Weighted cluster bounds for the spinless t–V model on the triangular lattice at n = 1/2

Spinless fermions move on an infinite two-dimensional lattice. The bond vectors, in the lattice basis, are (1,0), (0,1), (1,1). Each site has six bonds.

  H = Σ_bonds [−t T_ij + V q_i q_j],

with T_ij = c†_i c_j + h.c. and q_i = n_i − ½. Here t = 1 and V = 2. There are n = 1/2 fermions per site, and e is the ground-state energy per site. How well do clusters of 2 to 14 sites bound e from below?

Bounds are rounded outwards (lower ones down, upper ones up), and a tiny safety margin can shift even round values. Unless stated otherwise, gaps and percentages come from the printed numbers.

Single bonds. First write H as a sum of two-site operators h.
  3 per cell: h = −T_12 + 2 q_1 q_2. With N = 0 to 2 fermions the lowest levels are 0.5, −1.5 and 0.5.
A bond holds N = 1 on average, and that level lies on the levels' lower convex hull, so e ≥ 3 × [−1.5] = −4.5000.

Upper bounds come from trial states. Uncorrelated sites, filled at random, have energy 0. A Hartree–Fock state in a tripled cell (densities that differ by up to 0.40 on equivalent sites) gives e ≤ −1.1579. Separate strips holding 8/9 of the bonds, in matrix-product states of bond dimension 50, give e ≤ −1.1031. A gap is the distance from a lower bound to −1.1579, relative to the energy 1.1579 gained over the uncorrelated sites.

Anderson's clusters. Averaging a ground state over the lattice's symmetries keeps its energy and gives equivalent terms equal means. So if a cluster operator h has the same total coefficient, for each type of term, as one cell of H − μ Σ q_i, then e = ⟨h⟩, which is at least the lowest level λ of h over all sectors of particle number. Each bound has its own best μ, and a cluster's means refer to a mixture of the lowest states of h with the right density. The table gives the lower bound on e when each total is shared equally, and when the shares are optimized. Sites are named by position, so 10 is the site at (1,0).
row | sites | shape | bonds | largest sector | equal weights | optimized | gap | seconds
(a) | 00 01 11 | triangle | 3 | 3 | −2.0001 | −2.0001 | 73% | <0.1
(b) | 00 01 10 11 | two triangles | 5 | 6 | −2.1001 | −1.8229 | 57% | <0.1
(c) | 00 01 02 11 12 | three triangles | 7 | 10 | −1.8384 | −1.6790 | 45% | <0.1
(d) | 00 01 02 11 12 22 | four triangles | 9 | 20 | −1.9255 | −1.6595 | 43% | <0.1
(e) | 00 01 10 11 12 21 | four triangles | 9 | 20 | −1.9104 | −1.6462 | 42% | <0.1
(f) | 00 01 10 11 12 21 22 | six triangles | 12 | 35 | −1.6530 | −1.5233 | 32% | <0.1
(g) | 00 01 02 10 11 12 21 22 | seven triangles | 14 | 70 | −1.6826 | −1.4884 | 29% | 0.2
(h) | 00 01 02 10 11 12 21 22 23 | eight triangles | 16 | 126 | −1.6221 | −1.4677 | 27% | 0.3
(i) | 00 01 02 10 11 12 13 21 22 23 | ten triangles | 19 | 252 | −1.6075 | −1.4467 | 25% | 0.3
(j) | 00 01 02 10 11 12 13 21 22 23 32 33 | 13 triangles | 24 | 924 | −1.5661 | −1.3915 | 20% | 0.7
(k) | 00 01 02 10 11 12 13 20 21 22 23 31 32 33 | 16 triangles | 29 | 3432 | −1.5042 | −1.3614 | 18% | 4
With equal weights (b), (d), (e) and (g) each lose to some smaller cluster. Optimized, (g) with 8 sites beats every equal-weight row.

Number the sites as listed, from 1. Row (b) has bonds 12 13 14 24 34. Its optimized weights, at μ = 0.67, round to
  h = −2.57(T_12 + T_13 + T_24 + T_34)/4 − 0.43 T_14 + 3.24(q_1 q_2 + q_1 q_3 + q_2 q_4 + q_3 q_4)/4 + 2.76 q_1 q_4 − 0.98(q_1 + q_4)/2 + 0.31(q_2 + q_3)/2.
With 0, 1, 2, … fermions the lowest levels are about 1.83, −1.825, −1.823, −1.25, 1.16. The proved minimum gives e ≥ −1.8246. A separate certificate, not shown, has less rounded coefficients, and its own minimum over all particle numbers gives −1.8229.

Row (d) has bonds 12 14 23 24 25 35 45 46 56. Its optimized weights, at μ = 1.56, round to
  h = −1.02(T_12 + T_14 + T_23 + T_35 + T_46 + T_56)/6 − 1.98(T_24 + T_25 + T_45)/3 + 3.11(q_1 q_2 + q_1 q_4 + q_2 q_3 + q_3 q_5 + q_4 q_6 + q_5 q_6)/6 + 2.89(q_2 q_4 + q_2 q_5 + q_4 q_5)/3 + 0.13(q_1 + q_3 + q_6)/3 − 1.69(q_2 + q_4 + q_5)/3.
The levels are about 2.28, −1.12, −1.660, −1.659, −1.57, −0.89, 0.72. The proved minimum gives e ≥ −1.6598. A separate certificate with less rounded coefficients gives −1.6595.

Row (e) has bonds 12 13 14 24 25 34 36 45 46. Its optimized weights, at μ = 1.27, round to
  h = −0.76(T_12 + T_13)/2 − 0.6 T_14 − 0.78(T_24 + T_34)/2 − 0.37(T_25 + T_36)/2 − 0.49(T_45 + T_46)/2 + 0.35(q_1 q_2 + q_1 q_3)/2 + 1.16 q_1 q_4 + 2.38(q_2 q_4 + q_3 q_4)/2 + 0.25(q_2 q_5 + q_3 q_6)/2 + 1.86(q_4 q_5 + q_4 q_6)/2 − 0.23 q_1 − 0.41(q_2 + q_3)/2 − 0.63 q_4.
The levels are about 2.13, −1.55, −1.651, −1.646, −1.643, −1.53, 0.86. The proved minimum gives e ≥ −1.6508. A separate certificate with less rounded coefficients gives −1.6462.

Row (h) has bonds 12 14 15 23 25 26 36 45 47 56 57 58 68 69 78 89. In its certificate, at μ = 1.42, h is the sum over rows of the coefficient times the average of the operators.
operators | equal share | mean at equal shares (uncertified) | optimized coefficient, rounded
T_ij, total −3:
  T_12, T_78 | 1/8 | 0.40 | −0.31
  T_14, T_47 | 1/8 | 0.53 | −0.23
  T_15, T_57 | 1/8 | 0.35 | −0.38
  T_23, T_89 | 1/8 | 0.52 | −0.23
  T_25, T_58 | 1/8 | 0.37 | −0.57
  T_26, T_68 | 1/8 | 0.40 | −0.4
  T_36, T_69 | 1/8 | 0.47 | −0.24
  T_45 | 1/16 | 0.19 | −0.22
  T_56 | 1/16 | 0.24 | −0.42
q_i q_j, total 6:
  q_1 q_2, q_7 q_8 | 1/8 | −0.09 | 0.51
  q_1 q_4, q_4 q_7 | 1/8 | −0.12 | 0.33
  q_1 q_5, q_5 q_7 | 1/8 | −0.04 | 1.13
  q_2 q_3, q_8 q_9 | 1/8 | −0.10 | 0.33
  q_2 q_5, q_5 q_8 | 1/8 | −0.04 | 1.3
  q_2 q_6, q_6 q_8 | 1/8 | −0.03 | 0.92
  q_3 q_6, q_6 q_9 | 1/8 | −0.09 | 0.31
  q_4 q_5 | 1/16 | −0.01 | 0.49
  q_5 q_6 | 1/16 | −0.03 | 0.68
q_i, total −1.42:
  q_1, q_7 | 2/9 | 0.13 | −0.14
  q_2, q_8 | 2/9 | −0.12 | −0.4
  q_3, q_9 | 2/9 | 0.15 | −0.02
  q_4 | 1/9 | −0.13 | −0.09
  q_5 | 1/9 | −0.05 | −0.48
  q_6 | 1/9 | −0.14 | −0.29
The levels are about 2.21, −0.43, −1.06, −1.423, −1.468, −1.469, −1.39, −1.20, −0.86, 0.79. The proved minimum gives e ≥ −1.4687. A separate certificate with less rounded coefficients gives −1.4677. Equal weights let ⟨T_14⟩ exceed ⟨T_45⟩ by 0.34, and the optimum brings both to about 0.38.

Reweighting (h) gains 0.1544, or 33% of its gap at equal weights. By the unrounded bounds of separate runs, reweighting only q_i q_j gives 53% of that gain, only T_ij gives 39% and only q_i gives 25%. Reweighting all but q_i q_j gives 66%, all but T_ij gives 71% and all but q_i gives 77%.

The gap 0.3098 of (h) splits among the terms of H by the difference of their uncertified means:
term | coefficient per site | mean in the bound | in the best trial state | part of the gap
T_ij | −3 | 0.38041 | 0.30403 | 0.229
q_i q_j | 6 | −0.05441 | −0.04097 | 0.081

Result: −1.3614 ≤ e ≤ −1.1579, a gap of 18%. The lower bound comes from row (k), by a separate certificate that is not shown.